Four bosons in a harmonic trap with a dimple, in one dimension

Four bosons (ħ = m = 1) move in the continuum on the whole line, in the potential v(x) = 0.5x² − exp(−x²). They have the Rydberg-dressed repulsion w(r) = 2/[1 + r⁶]. E is the lowest level, and E′ the second level.

Bounds, including those on v and orbital energies, are rounded outwards (lower ones down, upper ones up). Gaps come from the printed numbers.

Cutting the line at ±6 with Neumann conditions can only lower E, and v ≥ 17.999 outside. With one, two, three or four particles out there, their repulsion dropped and the rest bounded as below, the energy is at least 2.839 + 17.999 = 20.838, 0.816 + 2 × 17.999 = 36.814, −0.237 + 3 × 17.999 = 53.760 or 4 × 17.999 = 71.996. So a lower bound for |x| < 6 holds on the whole line, up to 20.838.

Inside the cuts, orbitals 1 to 5 have energies of at least −0.237, 1.118, 2.238, 3.282, 4.309. Dropping w gives E ≥ −4 × 0.237 = −0.948.

A preliminary trial state gives E ≤ 5.69. Bazley's inequality w ≥ P[P(w + c)⁻¹P]⁻¹P − c holds for any projection P and shift c > 0. If P keeps the orbital products with energy under the cutoff 5.69 + 6c, all others stay at or above 5.69, and a finite matrix gives the bound. Projected singly, the pairs in the orbitals (1,1,1,1), even or odd under exchange, would trade means for harmonic means:
pair | number | ⟨w⟩ | 1/⟨1/(w + 0.3)⟩ − 0.3
(1,1) even | 6 | 1.501 | 0.965
First order is about −0.948 + 6 × 1.501 ≈ 8.058. The cutoff 7.49 keeps 34 states and gives 5.481. The best trial state's main configurations in the first eight orbitals have these uncertified weights.
orbitals | energy | in that matrix's lowest state | in the best trial state
(1,1,1,3) | −3 × 0.237 + 2.238 = 1.527 | 0.4449 | 0.4408
(1,1,1,1) | −4 × 0.237 = −0.948 | 0.2740 | 0.2996
(1,1,2,2) | −2 × 0.237 + 2 × 1.118 = 1.762 | 0.1198 | 0.1179
(1,1,3,3) | −2 × 0.237 + 2 × 2.238 = 4.002 | 0.0741 | 0.0661
(1,1,2,4) | −2 × 0.237 + 1.118 + 3.282 = 3.926 | 0.0202 | 0.0202
(1,1,1,5) | −3 × 0.237 + 4.309 = 3.598 | 0.0154 | 0.0159
(1,2,2,3) | −0.237 + 2 × 1.118 + 2.238 = 4.237 | 0.0135 | 0.0107
all others | – | 0.0381 | 0.0288

Rayleigh–Ritz with walls at ±6 gives upper bounds, and gaps are relative to w's effect, 6.63.
c | cutoff | Neumann states | lower | upper | gap | time
0.3 | 7.49 | 34 | 5.48 | 5.70 | 3.3% | 30 ms
1 | 11.69 | 111 | 5.625 | 5.685 | 0.90% | 40 ms
2 | 17.69 | 379 | 5.654 | 5.681 | 0.41% | 0.10 s
3 | 23.69 | 1009 | 5.6699 | 5.6784 | 0.13% | 0.51 s
At the fixed cutoff 17.69, c = 0.1 gives 5.586, c = 1 gives 5.640, c = 2 gives 5.654 and c = 2.2 gives only the omitted states' 17.69 − 6 × 2.2 = 4.49. Altogether 5.6699 ≤ E ≤ 5.6784.

The same method encloses the other states.
state | bound without w (inside the cuts) | main orbitals and weight | lower | upper | minus E
second level | 0.407 | (1,1,1,4), 41% | 6.7192 | 6.7275 | [1.0408, 1.0576]
third level | 1.527 | (1,1,1,1), 29% | 7.3288 | 7.3360 | [1.6504, 1.6661]

Other repulsions give:
w | E | E′ − E
0.2/[1 + r⁶] | [−0.06637, −0.06606] | [1.32639, 1.32700]
0.5/[1 + r⁶] | [1.1717, 1.1733] | [1.2724, 1.2755]
1/[1 + r⁶] | [2.9739, 2.9778] | [1.1642, 1.1791]
3/[1 + r⁶] | [7.556, 7.595] | [0.985, 1.063]